NH⁶⁺ at a bond length of 0.24: a lower bound from the local energy of a Jastrow function, built term by term from a shortlist

Two electrons move around these fixed nuclei, with positions (x, y, z) in bohr:
  1: charge 7 at (0, 0, −0.001)
  2: charge 1 at (0, 0, 0.239)
E is the ground-state energy. In atomic units, without the constant repulsion between the nuclei, H = −∇²/2 + V, where ∇ acts on the coordinates of both electrons, u is the distance between them, and V is 1/u plus the sum over electrons and nuclei of −(charge)/(distance). Write Δ for ∇².
A variational calculation with many Gaussians gives −52.421, a little above E (computed). The task is to prove a lower bound without a basis set.

Terms that are alike share a coefficient, and are written as sums:
  Σ is over all the nuclei
  Σ_A is over nucleus 1
  Σ_B is over nucleus 2
  Σ_K is over the pair (1, 2), 0.24 apart
Inside a sum, a is an electron's distance from the first nucleus and b from the second. So |∇a| = 1 and Δa = 2/a, and c = ∇a·∇b is the cosine of the angle between the directions to the two nuclei. Also r² = x² + y² + z². A term for one electron stands for its sum over both.
Terms for both electrons depend on u and, inside a sum, on the electrons' distances a₁ and a₂ from the nucleus, on Hylleraas's coordinates s = a₁ + a₂ and t = a₁ − a₂, and on the scalar product h of their positions measured from it. In those terms p = a₁a₂, and c is instead h/p, the cosine of the angle between the electrons. Then
  |∇s|² = 2, |∇t|² = 2, |∇u|² = 2, |∇h|² = (s² + t²)/2, ∇s·∇t = 0, ∇s·∇u = s(1 − c)/u, ∇s·∇h = sc, ∇t·∇u = t(1 + c)/u, ∇t·∇h = −tc, ∇u·∇h = −u, Δs = 2s/p, Δt = −2t/p, Δu = 4/u, Δh = 0.
They may also use g = Σ(1/(0.02 + a²)), with a subscript for the electron.

The local energy of φ = exp(−S) is
  W = Hφ/φ = V + ΔS/2 − |∇S|²/2.
For any state ψ, integration by parts gives ⟨ψ|H − W|ψ⟩ = ∫|∇ψ − ψ∇φ/φ|²/2 ≥ 0, so E ≥ inf W (Barta's inequality). Here S must be finite inside the region. It may have cusps, but no kink across a surface, which would add a delta function to W. W is concave in the coefficients of S, so optimizing them is a convex problem with one constraint for each configuration, and only a few constraints are active. Adding a multiple of f to S changes W at the rate Δf/2 − ∇S·∇f. It can raise the best bound by at most its coefficient times the sum of these rates, weighted by the active constraints' Lagrange multipliers. Limits are for ε → 0⁺. Where W diverges, the constraint is that its leading coefficient is not negative, and the rates are those of that coefficient. The rates use the printed coefficients. Multipliers and optimized values are only computed. The multipliers add up to 1, apart from those where W diverges, and negligible ones are left out. “Proved” means that W ≥ the bound was verified for all configurations by interval arithmetic on boxes, with 1/r as a coordinate far away, and with each pole bounded through its coefficient. In six dimensions that is costly, so only the last S is proved. To keep it affordable, the optimization holds the coefficient of each pole at a nucleus above 0.084, and that of 1/u above 0.15. The proved bound is rounded down, and the gaps and the final percentage come from the printed energies.

Start with S = α Σ_A(a) + β Σ_B(a), a product of orbitals on all the nuclei. W's poles at the nuclei must not be negative, so α ≥ 7 and β ≥ 1. But far away all the ∇a are parallel, so |∇S|² tends to at least 128, and the best bound is only −64. S needs each cusp only near its own nucleus.

The first new term comes from a scan of logarithms and reciprocals of sums over the nuclei, with constants sized from the charges and the variational calculation. Every candidate in turn is added, with all the coefficients roughly optimized, and one is picked by how much of the gap to the computed E it closes, with a penalty for its length. The other candidates shown are sampled afterwards, favouring those that gain, but leaving out any that beat it or nearly tie.

Round 1. About 55 candidates are tried for a term γf, including these:
  f = ln(1.5 Σ_A(exp(−15a)) + Σ_B(exp(−15a))).
  f = ln(5 Σ_A(exp(−4a)) + Σ_B(exp(−4a))).
  f = ln(Σ(exp(−15a))), for which, with m for the sum, ∇m = Σ((−15 exp(−15a))∇a), Δm = Σ((225 − 30/a) exp(−15a)) and Δf = Δm/m − |∇m|²/m².
  f = ln(2 Σ_A(exp(−8a)) + Σ_B(exp(−8a))).
With all the coefficients optimized again:
  f | best γ | bound
  ln(1.5 Σ_A(exp(−15a)) + Σ_B(exp(−15a))) | −0.051 | −57.1
  ln(5 Σ_A(exp(−4a)) + Σ_B(exp(−4a))) | −0.79 | −55.8
  ln(Σ(exp(−15a))) | −0.051 | −57.0
  ln(2 Σ_A(exp(−8a)) + Σ_B(exp(−8a))) | −0.15 | −56.1
Keep ln(5 Σ_A(exp(−4a)) + Σ_B(exp(−4a))), so that S = α Σ_A(a) + β Σ_B(a) + γ ln(5 Σ_A(exp(−4a)) + Σ_B(exp(−4a))).
Refined further, the optimum has γ ≈ −0.783, β ≈ 0.00891 and α ≈ 4.17, and before rounding gives inf W ≈ −55.8 (computed), which leaves a gap of 3.4 to the computed E.
At the optimum, the active constraints are:
  (1) electron 1 at (−0.096, 0.008, 0.087), 0.13 from nucleus 1; electron 2 at (0.78/ε, 0, −0.63/ε), far away: multiplier 1
  (2) electron 1 at (ε, 0, −0.001), on nucleus 1; electron 2 at (0.8/ε, 0, 0.6/ε), far away: εW → α − 3.72γ − 7 (to three digits), multiplier 6.3
  (3) electron 1 at (ε, 0, 0.239), on nucleus 2; electron 2 at (1/ε, 0, 0.3/ε), far away: εW → β − 1.37γ − 1 (to three digits), multiplier 0.7

Later terms often gain nothing until others are there, so a larger search, which is not shown, first makes a shortlist. From about 230 simple terms, sized in the same way, it adds many to S, picking each to reduce the mean square of W's shortfall below a goal near the computed E. It then drops the least useful of them until eight are left, and repeats the adding and dropping twice more.
The later rounds go back to the S of round 1, and only decide in what order to add these terms, and when to stop. Each optimizes roughly with every unused one, then fully with the three that look best, and keeps the best of those. Their pairs are tried too, and the best pair is kept instead if it does clearly better and none of the three gains much alone. Only then are the pairs shown, without near-ties. A few other terms are drawn at random for comparison. They are never kept, and are left out if they nearly tie with the best of the three, or beat it.

Round 2. The shortlist has eight candidates for a term δf, and these look best:
  f = Σ_A(t²/(0.2 + s + u)), Δf = Σ_A(4/(0.2 + s + u) − 4t²/(p(0.2 + s + u)) − 4t²(2 + c)/(u(0.2 + s + u)²) − 2st²/(p(0.2 + s + u)²) + 4st²(1 − c)/(u(0.2 + s + u)³) + 8t²/(0.2 + s + u)³).
  f = Σ_B(1/(0.03 + a²)), Δf = Σ_B(8a²/(0.03 + a²)³ − 6/(0.03 + a²)²).
  f = Σ_K(b/(0.05 + a)), Δf = Σ_K(2/(b(0.05 + a)) − 2b/(a(0.05 + a)²) − 2c/(0.05 + a)² + 2b/(0.05 + a)³).
Another, for comparison:
  f = Σ_B(u/(0.2 + s)²), Δf = Σ_B(4/(u(0.2 + s)²) − 4s(1 − c)/(u(0.2 + s)³) − 4su/(p(0.2 + s)³) + 12u/(0.2 + s)⁴).
With all the coefficients optimized again:
  f | rates at (1), (2), (3) | weighted sum | best δ | bound
  Σ_A(t²/(0.2 + s + u)) | −3.1, −1.3, 0 | −11 | −0.18 | −55.40
  Σ_B(1/(0.03 + a²)) | −310, 0, 0 | −310 | −0.0011 | −55.45
  Σ_K(b/(0.05 + a)) | 66, −96, 3.4 | −540 | −0.00079 | −55.47
  Σ_B(u/(0.2 + s)²) | 0, 0, 0 | 0 | no gain (meaning under about 1% of what is left to gain)
Keep Σ_A(t²/(0.2 + s + u)), so that S = α Σ_A(a) + β Σ_B(a) + γ ln(5 Σ_A(exp(−4a)) + Σ_B(exp(−4a))) + δ Σ_A(t²/(0.2 + s + u)).
Refined further, the optimum has δ ≈ −0.175, γ ≈ −0.928, β ≈ −0.106 and α ≈ 3.64, and before rounding gives inf W ≈ −55.4 (computed), which leaves a gap of 3.0.
At the optimum, the active constraints are:
  (1) electron 1 at (−0.11, 0, 0.12), 0.16 from nuclei 1 and 2; electron 2 at (0.7/ε, 0, −0.7/ε), far away: multiplier 0.7
  (2) electron 1 at (−0.14, 0, 0.09), 0.17 from nucleus 1; electron 2 at (0.22, 0, 0.08), 0.23 from nucleus 1; u ≈ 0.36: multiplier 0.16
  (3) electron 1 at (−0.17, 0, 0.09), 0.19 from nucleus 1; electron 2 at (0.18, 0, 0.09), 0.20 from nucleus 1; u ≈ 0.35: multiplier 0.14
  (4) electron 1 at (ε², 0, −0.001), on nucleus 1; electron 2 at (0.6ε, 0, −0.001 − 0.8ε), on nucleus 1; u → 0: ε²W → α − 3.72γ − 7 (to three digits), multiplier 6.7

Round 3. The shortlist has seven candidates for a term ηf, and these look best:
  f = u/(0.5 + u), Δf = 4/(u(0.5 + u)) − 8/(0.5 + u)² + 4u/(0.5 + u)³.
  f = Σ_A(1/(0.3 + s)), Δf = Σ_A(4/(0.3 + s)³ − 2s/(p(0.3 + s)²)).
  f = Σ_K(b/(0.05 + a)).
Others, for comparison:
  f = Σ(t²/(0.2 + s)²), Δf = Σ(4/(0.2 + s)² − 4t²/(p(0.2 + s)²) − 4st²/(p(0.2 + s)³) + 12t²/(0.2 + s)⁴).
  f = ln(Σ(1/(0.3 + a))), for which, with m for the sum, ∇m = Σ((−1/(0.3 + a)²)∇a), Δm = Σ(2/(0.3 + a)³ − 2/(a(0.3 + a)²)) and Δf = Δm/m − |∇m|²/m².
  f = z²/(0.1 + r²)², Δf = 2/(0.1 + r²)² − 28z²/(0.1 + r²)³ + 24r²z²/(0.1 + r²)⁴.
With all the coefficients optimized again:
  f | rates at (1), (2), (3), (4) | weighted sum | best η | bound
  u/(0.5 + u) | 0, −6.5, −6.5, 0 | −2.0 | −0.18 | −55.24
  Σ_A(1/(0.3 + s)) | 0, 13, 14, −11 | −70 | −0.019 | −54.61
  Σ_K(b/(0.05 + a)) | 51, 47, 43, −96 | −590 | −0.0020 | −54.52
  Σ(t²/(0.2 + s)²) | 0, 8.5, 10, 0 | 2.8 | no gain
  ln(Σ(1/(0.3 + a))) | −2.3, 6.1, 6.5, −2.1 | −14 | −0.10 | −54.81
  z²/(0.1 + r²)² | −59, 20, 19, 0 | −35 | −0.0025 | −55.34
Keep Σ_K(b/(0.05 + a)), so that S = α Σ_A(a) + β Σ_B(a) + γ ln(5 Σ_A(exp(−4a)) + Σ_B(exp(−4a))) + δ Σ_A(t²/(0.2 + s + u)) + η Σ_K(b/(0.05 + a)).
Refined further, the optimum has η ≈ −0.00206, δ ≈ −0.168, γ ≈ −0.733, β ≈ 0.0856 and α ≈ 4.16, and before rounding gives inf W ≈ −54.52 (computed), which leaves a gap of 2.1.
At the optimum, the active constraints are:
  (1) electron 1 at (0.098, 0, −0.001), 0.098 from nucleus 1; electron 2 at (−0.281, 0, 0.105), 0.30 from nucleus 1; u ≈ 0.39: multiplier 1
  (2) electron 1 at (ε, 0, 0.239), on nucleus 2; electron 2 at (0, 0, −0.12), 0.12 from nucleus 1; u ≈ 0.36: εW → β − 1.37γ + 3.45η − 1 (to three digits), multiplier 1
  (3) electron 1 at (ε², 0, −0.001), on nucleus 1; electron 2 at (0.6ε, 0, −0.001 − 0.8ε), on nucleus 1; u → 0: ε²W → α − 3.72γ − 96η − 7 (to three digits), multiplier 0.41

Round 4. The shortlist has six candidates for a term ζf, and these look best:
  f = (g₁ + g₂)/(0.5 + u).
  f = u/(0.2 + u), Δf = 4/(u(0.2 + u)) − 8/(0.2 + u)² + 4u/(0.2 + u)³.
  f = u/(0.5 + u).
Others, for comparison:
  f = Σ_B(ln(0.2 + s)), Δf = Σ_B(2s/(p(0.2 + s)) − 2/(0.2 + s)²).
  f = ln(10 Σ_A(exp(−15a)) + Σ_B(exp(−15a))).
  f = 1/Σ(1/(0.1 + a)), for which, with m for the sum, ∇m = Σ((−1/(0.1 + a)²)∇a), Δm = Σ(2/(0.1 + a)³ − 2/(a(0.1 + a)²)) and Δf = 2|∇m|²/m³ − Δm/m².
  f = ln(0.01 + r²), Δf = 6/(0.01 + r²) − 4r²/(0.01 + r²)².
With all the coefficients optimized again:
  f | rates at (1), (2), (3) | weighted sum | best ζ | bound
  (g₁ + g₂)/(0.5 + u) | 1800, 0, 0 | 1800 | 0.00017 | −54.29
  u/(0.2 + u) | −6.9, 0, 0 | −6.9 | −0.085 | −53.93
  u/(0.5 + u) | −6.9, 0, 0 | −6.9 | −0.13 | −53.80
  Σ_B(ln(0.2 + s)) | −3.0, 1.8, 0 | −1.2 | no gain
  ln(10 Σ_A(exp(−15a)) + Σ_B(exp(−15a))) | 12, −12, −15 | −6.2 | −0.0076 | −54.49
  1/Σ(1/(0.1 + a)) | −0.820, 0.597, 0.597 | 0.022 | no gain
  ln(0.01 + r²) | 2.8, 0, 0 | 2.8 | 0.0092 | −54.49
Keep u/(0.5 + u), so that S = α Σ_A(a) + β Σ_B(a) + γ ln(5 Σ_A(exp(−4a)) + Σ_B(exp(−4a))) + δ Σ_A(t²/(0.2 + s + u)) + η Σ_K(b/(0.05 + a)) + ζu/(0.5 + u).
Refined further, the optimum has ζ ≈ −0.139, η ≈ −0.00266, δ ≈ −0.205, γ ≈ −0.739, β ≈ 0.0796 and α ≈ 4.08, and before rounding gives inf W ≈ −53.8 (computed), which leaves a gap of 1.4.
At the optimum, the active constraints are:
  (1) electron 1 at (−0.13, 0, 0.06), 0.14 from nucleus 1; electron 2 at (0.9/ε, 0, −0.4/ε), far away: multiplier 0.74
  (2) electron 1 at (−0.061, 0, 0.012), 0.062 from nucleus 1; electron 2 at (0.061, 0, 0.011), 0.062 from nucleus 1; u ≈ 0.12: multiplier 0.26
  (3) electron 1 at (ε, 0, 0.239), on nucleus 2; electron 2 at (0.2/ε, 0, −1/ε), far away: εW → β − 1.37γ + 3.45η − 1 (to three digits), multiplier 1.4
  (4) electron 1 at (ε², 0, −0.001), on nucleus 1; electron 2 at (0.6ε, 0, −0.001 − 0.8ε), on nucleus 1; u → 0: ε²W → α − 3.72γ − 96η − 7 (to three digits), multiplier 0.45

Round 5. The shortlist has five candidates for a term κf, and these look best:
  f = ln(0.1 + r²), Δf = 6/(0.1 + r²) − 4r²/(0.1 + r²)².
  f = (g₁ + g₂)/(0.5 + u).
  f = Σ_A(1/(0.3 + s)).
Others, for comparison:
  f = Σ_B(1/(0.2 + s)), Δf = Σ_B(4/(0.2 + s)³ − 2s/(p(0.2 + s)²)).
  f = Σ_B(t²/(0.3 + s + u)²), Δf = Σ_B(4/(0.3 + s + u)² − 4t²/(p(0.3 + s + u)²) − 8t²(2 + c)/(u(0.3 + s + u)³) − 4st²/(p(0.3 + s + u)³) + 12st²(1 − c)/(u(0.3 + s + u)⁴) + 24t²/(0.3 + s + u)⁴).
With all the coefficients optimized again:
  f | rates at (1), (2), (3), (4) | weighted sum | best κ | bound
  ln(0.1 + r²) | 5.3, 40, 0, 0 | 14 | 0.040 | −53.53
  (g₁ + g₂)/(0.5 + u) | 0, −7200, 0, 0 | −1900 | −0.00011 | −53.61
  Σ_A(1/(0.3 + s)) | 0, −78, 0, −11 | −25 | −0.035 | −53.31
  Σ_B(1/(0.2 + s)) | 0, −9.2, 0, 0 | −2.4 | −0.051 | −53.74
  Σ_B(t²/(0.3 + s + u)²) | 0, 2.5, 0, 0 | 0.65 | no gain
Keep Σ_A(1/(0.3 + s)), so that S = α Σ_A(a) + β Σ_B(a) + γ ln(5 Σ_A(exp(−4a)) + Σ_B(exp(−4a))) + δ Σ_A(t²/(0.2 + s + u)) + η Σ_K(b/(0.05 + a)) + ζu/(0.5 + u) + κ Σ_A(1/(0.3 + s)).
Refined further, the optimum has κ ≈ −0.0346, ζ ≈ −0.207, η ≈ 0, δ ≈ −0.265, γ ≈ −0.715, β ≈ 0.103 and α ≈ 4.11, and before rounding gives inf W ≈ −53.31 (computed), which leaves a gap of 0.89.
At the optimum, the active constraints are:
  (1) electron 1 at (0.13, 0, 0), 0.13 from nucleus 1; electron 2 at (−0.15, 0, 0.04), 0.16 from nucleus 1; u ≈ 0.28: multiplier 0.43
  (2) electron 1 at (−0.19, 0, 0.06), 0.20 from nucleus 1; electron 2 at (1/ε, 0, −0.2/ε), far away: multiplier 0.3
  (3) electron 1 at (0.06, 0, −0.01), 0.061 from nucleus 1; electron 2 at (0.2, 0, 0.05), 0.21 from nucleus 1; u ≈ 0.15: multiplier 0.27
  (4) electron 1 at (ε, 0, 0.239), on nucleus 2; electron 2 at (0.2/ε, 0, −1/ε), far away: εW → β − 1.37γ + 3.45η − 1 (to three digits), multiplier 1.2
  (5) electron 1 at (ε, 0, −0.001), on nucleus 1; electron 2 at (0.93, 0, −0.29), 0.97 from nucleus 1; u ≈ 0.97: εW → α − 3.72γ − 1.11δ − 96η − 0.616κ − 7 (to three digits), multiplier 0.33

Round 6. The shortlist has four candidates for a term νf, and these look best:
  f = ln(0.1 + r²).
  f = Σ_B(1/(0.03 + a²)).
  f = (g₁ + g₂)/(0.5 + u).
Others, for comparison:
  f = Σ_A(u²/(1 + s)²), Δf = Σ_A(12/(1 + s)² − 8s(1 − c)/(1 + s)³ − 4su²/(p(1 + s)³) + 12u²/(1 + s)⁴).
  f = Σ(t⁴/(1 + s)⁴), Δf = Σ(24t²/(1 + s)⁴ − 8t⁴/(p(1 + s)⁴) − 8st⁴/(p(1 + s)⁵) + 40t⁴/(1 + s)⁶).
  f = Σ(u/(0.3 + s)²), Δf = Σ(4/(u(0.3 + s)²) − 4s(1 − c)/(u(0.3 + s)³) − 4su/(p(0.3 + s)³) + 12u/(0.3 + s)⁴).
  f = ln(Σ(1/(0.01 + a²))), for which, with m for the sum, ∇m = Σ((−2a/(0.01 + a²)²)∇a), Δm = Σ(8a²/(0.01 + a²)³ − 6/(0.01 + a²)²) and Δf = Δm/m − |∇m|²/m².
With all the coefficients optimized again:
  f | rates at (1), (2), (3), (4), (5) | weighted sum | best ν | bound
  ln(0.1 + r²) | 12, −3.2, 17, 0, 0 | 8.8 | 0.038 | −53.13
  Σ_B(1/(0.03 + a²)) | 290, 190, 320, 0, 0 | 270 | 0.00049 | −53.23
  (g₁ + g₂)/(0.5 + u) | 3700, 0, −4300, 0, 0 | 430 | 0.00011 | −53.28
  Σ_A(u²/(1 + s)²) | −1.9, 0, 3.5, 0, −0.25 | 0.046 | no gain
  Σ(t⁴/(1 + s)⁴) | 0.0040, 0, 0.045, 0, −0.36 | −0.10 | no gain
  Σ(u/(0.3 + s)²) | −37, 0, 53, 0, −0.94 | −1.9 | no gain
  ln(Σ(1/(0.01 + a²))) | 29, 29, −66, 0, 0 | 3.4 | no gain
Keep ln(0.1 + r²), so that S = α Σ_A(a) + β Σ_B(a) + γ ln(5 Σ_A(exp(−4a)) + Σ_B(exp(−4a))) + δ Σ_A(t²/(0.2 + s + u)) + η Σ_K(b/(0.05 + a)) + ζu/(0.5 + u) + κ Σ_A(1/(0.3 + s)) + ν ln(0.1 + r²).
Refined further, the optimum has ν ≈ 0.0357, κ ≈ −0.03, ζ ≈ −0.207, η ≈ −0.000679, δ ≈ −0.31, γ ≈ −0.715, β ≈ 0.106 and α ≈ 4.04, and before rounding gives inf W ≈ −53.13 (computed), which leaves a gap of 0.71.
At the optimum, the active constraints are:
  (1) electron 1 at (0.177, 0, 0.022), 0.18 from nucleus 1; electron 2 at (−0.263, 0, 0.097), 0.28 from nucleus 1; u ≈ 0.45: multiplier 0.758
  (2) electron 1 at (0.046, 0, −0.008), 0.047 from nucleus 1; electron 2 at (0.156, 0, 0.02), 0.16 from nucleus 1; u ≈ 0.11: multiplier 0.24
  (3) electron 1 at (0, 0, 0.39), 0.15 from nucleus 2; electron 2 at (0, 0, −1/ε), far away: multiplier 0.002
  (4) electron 1 at (ε, 0, 0.239), on nucleus 2; electron 2 at (0.2/ε, 0, −1/ε), far away: εW → β − 1.37γ + 3.45η − 1 (to three digits), multiplier 0.95

Round 7. The shortlist has three candidates for a term τf:
  f = Σ_B(1/(0.03 + a²)).
  f = (g₁ + g₂)/(0.5 + u).
  f = u/(0.2 + u).
Others, for comparison:
  f = Σ(ln(0.2 + s + u)), Δf = Σ(4/(u(0.2 + s + u)) + 2s/(p(0.2 + s + u)) − 4/(0.2 + s + u)² − 2s(1 − c)/(u(0.2 + s + u)²)).
  f = Σ_A(t²/((0.5 + s)²(0.5 + u))).
  f = Σ_K(b/(0.2 + a)), Δf = Σ_K(2/(b(0.2 + a)) − 2b/(a(0.2 + a)²) − 2c/(0.2 + a)² + 2b/(0.2 + a)³).
With all the coefficients optimized again:
  f | rates at (1), (2), (3), (4) | weighted sum | best τ | bound
  Σ_B(1/(0.03 + a²)) | 380, 280, 360, 0 | 360 | 0.00060 | −52.98
  (g₁ + g₂)/(0.5 + u) | 2630, −8100, 0, 0 | 50 | no gain
  u/(0.2 + u) | −5.8, 23, 0, 0 | 1.1 | 0.043 | −53.11
  Σ(ln(0.2 + s + u)) | −26.6, 73.3, 0, 0 | −2.6 | no gain
  Σ_A(t²/((0.5 + s)²(0.5 + u))) | 2.2, −8.3, 0, 0 | −0.32 | −0.037 | −53.12
  Σ_K(b/(0.2 + a)) | 4.1, −38, −1.6, 2.3 | −3.8 | −0.021 | −53.08
Keep Σ_B(1/(0.03 + a²)), so that S = α Σ_A(a) + β Σ_B(a) + γ ln(5 Σ_A(exp(−4a)) + Σ_B(exp(−4a))) + δ Σ_A(t²/(0.2 + s + u)) + η Σ_K(b/(0.05 + a)) + ζu/(0.5 + u) + κ Σ_A(1/(0.3 + s)) + ν ln(0.1 + r²) + τ Σ_B(1/(0.03 + a²)).
Refined further, the optimum has τ ≈ 0.000615, ν ≈ 0.0423, κ ≈ −0.04, ζ ≈ −0.21, η ≈ −0.000388, δ ≈ −0.332, γ ≈ −0.736, β ≈ 0.124 and α ≈ 3.92, and before rounding gives inf W ≈ −52.98 (computed), which leaves a gap of 0.56.
At the optimum, the active constraints with the largest multipliers, apart from those where W diverges, are:
  (1) electron 1 at (0.19, 0, 0.02), 0.19 from nucleus 1; electron 2 at (−0.3, 0, 0.03), 0.30 from nucleus 1; u ≈ 0.49: multiplier 0.61
  (2) electron 1 at (0.046, 0, −0.019), 0.049 from nucleus 1; electron 2 at (0.159, 0, −0.035), 0.16 from nucleus 1; u ≈ 0.11: multiplier 0.14
  (3) electron 1 at (0.046, 0, 0.027), 0.054 from nucleus 1; electron 2 at (0.082, 0, 0.146), 0.12 from nucleus 2; u ≈ 0.12: multiplier 0.11
  (4) electron 1 at (−0.02, 0, −0.08), 0.081 from nucleus 1; electron 2 at (0.08, 0, 0.16), 0.11 from nucleus 2; u ≈ 0.26: multiplier 0.09

Round 8. The shortlist has two candidates for a term ξf:
  f = u/(0.2 + u).
  f = (g₁ + g₂)/(0.5 + u).
Others, for comparison:
  f = ln(Σ(1/(0.1 + a²))), for which, with m for the sum, ∇m = Σ((−2a/(0.1 + a²)²)∇a), Δm = Σ(8a²/(0.1 + a²)³ − 6/(0.1 + a²)²) and Δf = Δm/m − |∇m|²/m².
  f = Σ_K(ab/(a + b)), Δf = Σ_K(2a/(b(a + b)) + 2b/(a(a + b)) + 2c/(a + b) − 2a(2 + c)/(a + b)² − 2b(2 + c)/(a + b)² + 4ab(1 + c)/(a + b)³).
  f = z²/(0.01 + r²), Δf = 2/(0.01 + r²) − 14z²/(0.01 + r²)² + 8r²z²/(0.01 + r²)³.
With all the coefficients optimized again:
  f | best ξ | bound
  u/(0.2 + u) | 0.023 | −52.97
  (g₁ + g₂)/(0.5 + u) | −0.000047 | −52.96
  ln(Σ(1/(0.1 + a²))) | no gain
  Σ_K(ab/(a + b)) | no gain
  z²/(0.01 + r²) | no gain
One pair, as ξf + θg:
  f | g | best ξ, θ | bound
  (g₁ + g₂)/(0.5 + u) | u/(0.2 + u) | −0.00020, 0.046 | −52.85
Keep (g₁ + g₂)/(0.5 + u) and u/(0.2 + u), so that S = α Σ_A(a) + β Σ_B(a) + γ ln(5 Σ_A(exp(−4a)) + Σ_B(exp(−4a))) + δ Σ_A(t²/(0.2 + s + u)) + η Σ_K(b/(0.05 + a)) + ζu/(0.5 + u) + κ Σ_A(1/(0.3 + s)) + ν ln(0.1 + r²) + τ Σ_B(1/(0.03 + a²)) + ξ(g₁ + g₂)/(0.5 + u) + θu/(0.2 + u).
Refined further, the optimum has θ ≈ 0.049, ξ ≈ −0.000197, τ ≈ 0.00103, ν ≈ 0.0856, κ ≈ −0.0375, ζ ≈ −0.318, η ≈ −0.0016, δ ≈ −0.356, γ ≈ −0.744, β ≈ 0.14 and α ≈ 3.75, and before rounding gives inf W ≈ −52.85 (computed), which leaves a gap of 0.43.

With the coefficients rounded one at a time, optimizing the rest again, and with room left for the interval arithmetic,
  S = 3.743 Σ_A(a) + 0.143 Σ_B(a) − 0.74 ln(5 Σ_A(exp(−4a)) + Σ_B(exp(−4a))) − 0.37 Σ_A(t²/(0.2 + s + u)) − 0.0017 Σ_K(b/(0.05 + a)) − 0.32u/(0.5 + u) − 0.04 Σ_A(1/(0.3 + s)) + 0.09 ln(0.1 + r²) + 0.001 Σ_B(1/(0.03 + a²)) − 0.0002(g₁ + g₂)/(0.5 + u) + 0.05u/(0.2 + u)
is proved to give E ≥ −52.89. Without the electrons' repulsion the energy would be −56.76 (computed), so the bound recovers about 89% of what the repulsion adds.